Zero-point isotope shift between ¹³⁰Te⁷⁹Br and ¹³⁰Te⁸¹Br

The ²Π state of ¹³⁰Te⁷⁹Br, not rotating and with electron spin ignored, is modelled in cm⁻¹ on the whole line by

H = −0.673017 d²/dx² + V, V = 25840y² − 600y³ + 700y⁴ − 500y⁵, y = 1 − e⁻ˣ < 1.

Here x = 1.4(r − 2.489) for a bond length r in Å, and the reduced mass 49.0938 u gives the kinetic coefficient K = 0.673017. V was fitted to CCSD(T)/def2-TZVPP energies from 2.29 to 2.79 Å (rms error 0.6 cm⁻¹ about its unrounded minimum) and made to keep a single well outside that range; the rounded numbers define H.

For ¹³⁰Te⁸¹Br (reduced mass 49.8596 u) V is the same and K = 0.66268. With E(K) the lowest eigenvalue, bound Δ = E(0.673017) − E(0.66268), and the rms spread of r in ¹³⁰Te⁷⁹Br. All claims are about this model, not about experiment.

Bounds, including derived ones and any figure marked "at least", are rounded outwards (lower ones down, upper ones up). Percentages of Δ come from the printed bounds, and ⟨V⟩ is the printed upper bound less the kinetic energy.

Sturm's theorem gives V ≥ 25440y², a Morse curve, so at each K used below

E(K) ≥ √(25440K) − K/4.

This is 130.68 for ¹³⁰Te⁷⁹Br and 129.67 for ¹³⁰Te⁸¹Br. The state exp(−px − be⁻ˣ) has kinetic energy Kp/2. For ¹³⁰Te⁷⁹Br, p = 195.48 and b = 196 give 65.780682 and ⟨V⟩ ≈ 65.934669, so E ≤ 131.715351, with energy variance 0.04059. For ¹³⁰Te⁸¹Br, p = 196.98 and b = 197.5 give 65.267353 and ⟨V⟩ ≈ 65.433777, so E ≤ 130.701130, with energy variance 0.04019. From V ≥ 25400y², the next levels are at least 390.7 and 387.7. Temple's inequality subtracts 0.04059/258.98 and 0.04019/257.00, leaving the lower bounds 131.715193 and 130.700972.

Subtracting gives −0.1 ≤ Δ ≤ 2.1 with the Morse bound, which does not even fix the sign. But H is linear in K, so E(K) is concave, and the slope Δ/0.010337 lies between those of chords reaching a distance h further out on either side, to fictitious masses. Errors in E are then multiplied by 0.010337/h, while curvature costs more as h grows. With h = 0.1, the Morse formula gives E(0.773017) ≥ 140.04 and E(0.56268) ≥ 119.5, so

(140.04 − 131.715351)/0.1 ≤ Δ/0.010337 ≤ (130.70113 − 119.5)/0.1, or 0.86 ≤ Δ ≤ 1.16.

The table repeats this with three grades of bound on E, each also calculated at the fictitious masses. The last multiplies the trial state by a sextic in y (6 ms per mass), which gives [131.7152975, 131.7152976] and [130.7010771, 130.7010772] for the two real ones.

Δ from | Morse | Temple | Temple, 7 functions
subtraction | [−0.1, 2.1] | [1.01406, 1.01438] | [1.0142203, 1.0142205]
h = 0.3 | [0.87, 1.20] | [0.91, 1.18] | [0.91, 1.18]
h = 0.1 | [0.86, 1.16] | [0.975, 1.060] | [0.975, 1.060]
h = 0.03 | [0.63, 1.38] | [0.999, 1.031] | [0.999, 1.030]
h = 0.007 | [−0.6, 2.6] | [1.007, 1.022] | [1.007, 1.021]
h = 0.001 | [−10, 12] | [1.008, 1.021] | [1.0099, 1.0186]

With the Morse bound, chords at h = 0.1 narrow the width from 217% of Δ to 30%. With Temple's, subtraction (0.032% of Δ) beats the best chords (1.3%, at h = 0.001). With 7 functions, subtraction (2.0×10⁻⁵% of Δ) beats the best chords (0.86%, at h = 0.001). The table's best ends give 1.0142203 ≤ Δ ≤ 1.0142205 cm⁻¹. The harmonic rule √25840·(√0.673017 − √0.66268) = 1.016658 is too high by at least 0.0024; less the Morse term 0.010337/4 it is 1.014074, too low by at least 0.00014.

The slope dE/dK is ⟨−d²/dx²⟩. Chords to K = 0.673017 ± 0.0007, with 11 functions, put it between 97.71 and 97.762, so Heisenberg's inequality gives Var x ≥ 1/(4·97.762). In the other direction, the sum rule Σₙ(Eₙ − E₀)|x₀ₙ|² = 0.673017 gives Var x ≤ 0.673017/(E₁ − E₀). From V ≥ 25400y², E₂ ≥ 649, and Lehmann's method with 10 functions proves E₁ − E₀ ≥ 262.407. Dividing by the scale 1.4 Å⁻¹, the rms spread of r in ¹³⁰Te⁷⁹Br lies in [3.6120, 3.6175] pm. A grid solution has 3.6150 pm, with 0.27% of the sum rule beyond n = 1 (both uncertified). The harmonic value 3.60820 pm is too low by at least 0.0038 pm.

Gaps and ratios use the printed bounds unless stated. Intermediate decimals and uncertified values are each rounded from full precision.